Certified correlations of the spin-½ XYZ chain with a field along x

Each site n ∈ ℤ has a spin Sₙ of length ½ (ħ = 1), and

H = Σₙ [−SˣₙSˣₙ₊₁ − 0.5 SʸₙSʸₙ₊₁ − 0.8 SᶻₙSᶻₙ₊₁ − 0.75 Sˣₙ].

Bound the mean of O = SʸₙSʸₙ₊₁, averaged over n, in every ground state, and then other correlations.

Bounds are rounded outwards (lower ones down, upper ones up). Widths come from the printed bounds.

The spectrum of O runs from −0.25 to 0.25. A matrix-product state of bond dimension χ = 8 has energy at most U = −0.627362 per site. A ground state of H is a trial state for H + tΣₙO, so if that operator's energy is at least L(t), then t⟨O⟩ ≥ L(t) − U.

For t = 0.25, that operator is the sum of the translates of

K = −Sˣ₂Sˣ₃ − 0.15 Sʸ₁Sʸ₂ + 0.05 Sʸ₂Sʸ₃ − 0.15 Sʸ₃Sʸ₄ − 0.35 Sᶻ₁Sᶻ₂ − 0.1 Sᶻ₂Sᶻ₃ − 0.35 Sᶻ₃Sᶻ₄ − 0.05 Sˣ₁ − 0.325 Sˣ₂ − 0.325 Sˣ₃ − 0.05 Sˣ₄.

The lowest of the 16 levels of K is −0.6331. So ⟨O⟩ ≥ (−0.634 + 0.627362)/0.25 ≥ −0.027.

For t = −0.25, take

K = −Sˣ₁Sˣ₂ − 0.75 Sʸ₁Sʸ₂ − 0.8 Sᶻ₁Sᶻ₂ − 0.375 Sˣ₁ − 0.375 Sˣ₂.

The lowest of the 4 levels of K is −(20 + √901)/80 ≈ −0.6252. So ⟨O⟩ ≤ (−0.626 + 0.627362)/(−0.25) ≤ −0.005.

Averaged over translations, any state's density matrix on S₁…S₆ has equal marginals on its first and last five spins. Minimizing the energy over all such matrices, at round values of t picked with hindsight from the optimization below, gives:

t | L(t) | ⟨O⟩
−0.05 | −0.62666 | ≤ −0.0140
−0.02 | −0.627067 | ≤ −0.0147
−0.01 | −0.627215 | ≤ −0.0147
0.01 | −0.627526 | ≥ −0.0164
0.02 | −0.627689 | ≥ −0.0164
0.05 | −0.62821 | ≥ −0.0170

With t optimized for each side (in places only coarsely), and shown rounded, the interval closes as follows. Each row rests on separate certificates, which are not printed. Widths are fractions of the operator's spectral range.

cluster | L(0) | best t found (lower, upper) | ⟨O⟩ | width | time
S₁S₂ | −0.6325 | 0.26, −0.248 | −0.089 to −0.008 | 16% | 0.02 s
S₁S₂S₃ | −0.62803 | 0.16, −0.14 | −0.028 to −0.010 | 3.6% | 0.03 s
S₁…S₄ | −0.62749 | 0.071, −0.070 | −0.0197 to −0.0125 | 1.4% | 0.04 s
S₁…S₅ | −0.627388 | 0.032, −0.032 | −0.0173 to −0.0140 | 0.66% | 0.08 s
S₁…S₆ | −0.627368 | 0.015, −0.020 | −0.0163 to −0.0147 | 0.32% | 0.6 s

Without any U, S₁…S₆ allows −0.25 to 0.25; with U = −0.62499 (χ = 1), −0.031 to 0.001.

The same method bounds other means. The last two columns, from the density matrix that gives L(0) and from the trial state, are uncertified.

operator | spectral range | proved on S₁…S₆ | width | at L(0) | trial state
SˣₙSˣₙ₊₁ | 0.5 | 0.24880 to 0.24904 | 0.048% | 0.24892 | 0.24894
SʸₙSʸₙ₊₁ | 0.5 | −0.0163 to −0.0147 | 0.32% | −0.0155 | −0.0155
SᶻₙSᶻₙ₊₁ | 0.5 | 0.0151 to 0.0168 | 0.34% | 0.0160 | 0.0159
Sˣₙ | 1 | 0.49771 to 0.49813 | 0.042% | 0.49792 | 0.49794
SˣₙSˣₙ₊₂ | 0.5 | 0.24776 to 0.24817 | 0.082% | 0.24797 | 0.24798
SᶻₙSᶻₙ₊₂ | 0.5 | 0.0030 to 0.0045 | 0.30% | 0.0038 | 0.0036
SʸₙSʸₙ₊₂ | 0.5 | −0.0033 to −0.0019 | 0.28% | −0.0026 | −0.0025
SᶻₙSᶻₙ₊₃ | 0.5 | 0.0005 to 0.0026 | 0.42% | 0.0016 | 0.0008
SʸₙSʸₙ₊₃ | 0.5 | −0.0018 to 0.0001 | 0.38% | −0.0008 | −0.0004

These averages over n have consequences. The term −0.5 SʸₙSʸₙ₊₁ has a positive mean energy, at least 0.0073. The sign of ⟨SʸₙSʸₙ₊₃⟩ stays open.